Density-matrix conditions for a square pyramid in the attractive Hubbard model

The five sites have one orbital each, and the eight bonds are 1–2–3–4–5, 1–4, 1–5, 2–5 and 3–5. The Hamiltonian is H = −t Σ hᵢⱼ + U Σ nᵢ↑nᵢ↓, where hᵢⱼ = Σσ (c†ᵢσ cⱼσ + h.c.) hops along a bond. Here t = 1 and U = −4, so energies are in units of t.

We bound E₀, the lowest energy of this finite lattice model with four electrons and any spin, by minimizing ⟨H⟩ under conditions that every two-electron density matrix obeys. The dual solutions are verified in interval arithmetic.

Bounds are rounded outwards (lower ones down, upper ones up, after a tiny safety margin that can shift even round values). Gaps, gains and their percentages come from the printed numbers, and those marked ≤ are rounded up.

The one-electron levels are −3.236, 0 (twice), 1.236 and 2, so four free electrons leave an open shell, with two in the two orbitals at 0. The best determinant found gives E₀ ≤ −11.2474 and a numerical eigenvector of spin 0 over 100 determinants gives E₀ ≤ −11.7443, a correlation energy of 0.4969.

Averaged over spin rotations and the eight permutations of the sites that preserve H, the one- and two-electron density matrices have 44 distinct entries, which fix ⟨H⟩ and are tied by ⟨Σnᵢ⟩ = 4 and ⟨c†c(Σnᵢ − 4)⟩ = 0. Condition D asks for ⟨A†A⟩ ≥ 0 for every combination A of products cc, which gives blocks of 15 singlet and 10 triplet pairs. Alone, it lets all 6 electron pairs take the ground state of two electrons with the one-body terms divided by 3. That energy is at least −4.4569 for a singlet and −1.0787 for a triplet, so E₀ ≥ 6×(−4.4569) = −26.7414. This puts 2.35 electrons in one orbital.

Q does the same for c†c†, and G for c†c less a constant, with 25 charge and 25 spin operators. T1 and T2 ask for ⟨A†A + AA†⟩ ≥ 0 with A made of ccc or of c†cc, in which three-electron terms cancel; T2 has 125 spin-½ and 50 spin-3/2 operators. Symmetry splits the blocks further.

conditions | largest block | seconds | E₀ ≥ | gap/correlation energy
DQ | 6 | 0.03 | −25.335 | 2735%
DG | 7 | 0.03 | −11.8169 | 15%
DQG | 7 | 0.04 | −11.8167 | 15%
DQG + T1 | 10 | 0.08 | −11.8008 | 11%
DQG + T2 terms within a bond | 14 | 0.1 | −11.8135 | 14%
DQG + T2 terms on any two sites | 17 | 0.09 | −11.7627 | 3.7%
DQG + T1 + T2 | 32 | 0.2 | −11.7489 | 0.93%

The optima found violate the missing conditions by these lowest eigenvalues, for A with a unit vector of coefficients over distinct products of spin orbitals.

optimum | Q (singlet, triplet) | G (charge, spin) | T1 (spin ½, 3/2) | T2 (spin ½, 3/2)
D | −0.45, −0.45 | −1.0, −2.4 | −0.68, −0.66 | −2.4, −2.4
DQ | imposed | −0.92, −1.2 | −0.41, −0.41 | −1.2, −1.2
DG | −0.0020, ≥ 0 | imposed | −0.013, ≥ 0 | −0.031, −0.023
DQG | imposed | imposed | −0.016, ≥ 0 | −0.033, −0.025
DQG + T1 | imposed | imposed | imposed | −0.014, −0.010

A most violated T2 operator at the DQG optimum has 12%, 51% and 37% of its weight on one, two and three sites. Of the 0.0678 that T1 and T2 gain together, T1 alone brings 23% and T2 within bonds 5%. Taking one block out of DQG lowers its unrounded bound by 13.392 for G's spin block, 0.050 for G's charge block and 0.041 for D's singlets, and by under 0.001 for D's triplets, Q's singlets or Q's triplets. Some of the uncertified optimal moments compare with the symmetry-averaged trial state's as follows.

moment | DQ | DQG | all five | trial state
⟨n₁⟩ | 0.789 | 0.875 | 0.876 | 0.876
⟨n₅⟩ | 0.842 | 0.502 | 0.498 | 0.495
⟨n₁↑n₁↓⟩ | 1.156 | 0.350 | 0.348 | 0.349
⟨n₅↑n₅↓⟩ | 1.226 | 0.147 | 0.132 | 0.130
⟨h₁₂⟩ | 0.219 | 0.663 | 0.671 | 0.672
⟨h₁₅⟩ | 0.264 | 0.744 | 0.741 | 0.740
⟨S₁·S₂⟩ | −0.010 | −0.035 | −0.037 | −0.037
⟨S₁·S₅⟩ | −0.014 | −0.039 | −0.044 | −0.044
natural occupation 1 | 1.188 | 1.866 | 1.883 | 1.884
natural occupation 2 | 0.812 | 0.952 | 0.935 | 0.935
natural occupation 3 | 0.812 | 0.952 | 0.935 | 0.935
natural occupation 4 | 0.640 | 0.133 | 0.145 | 0.146

As the electron number N varies, the first three rungs give these lower bounds.

N | best determinant | trial spin | E₀ ≤ | DQ | DG | DQG | last gap/correlation energy
2 | −7.32827 | 0 | −7.74244 | −7.74245 | −7.74245 | −7.74245 | ≤0.01%
3 | −8.216 | 1/2 | −8.652 | −14.556 | −9.367 | −9.367 | 164%
4 | −11.2474 | 0 | −11.7443 | −25.335 | −11.8169 | −11.8167 | 15%
5 | −11.816 | 1/2 | −12.406 | −40.001 | −13.756 | −13.717 | 222%
6 | −14.530 | 0 | −15.360 | −29.455 | −15.579 | −15.460 | 12%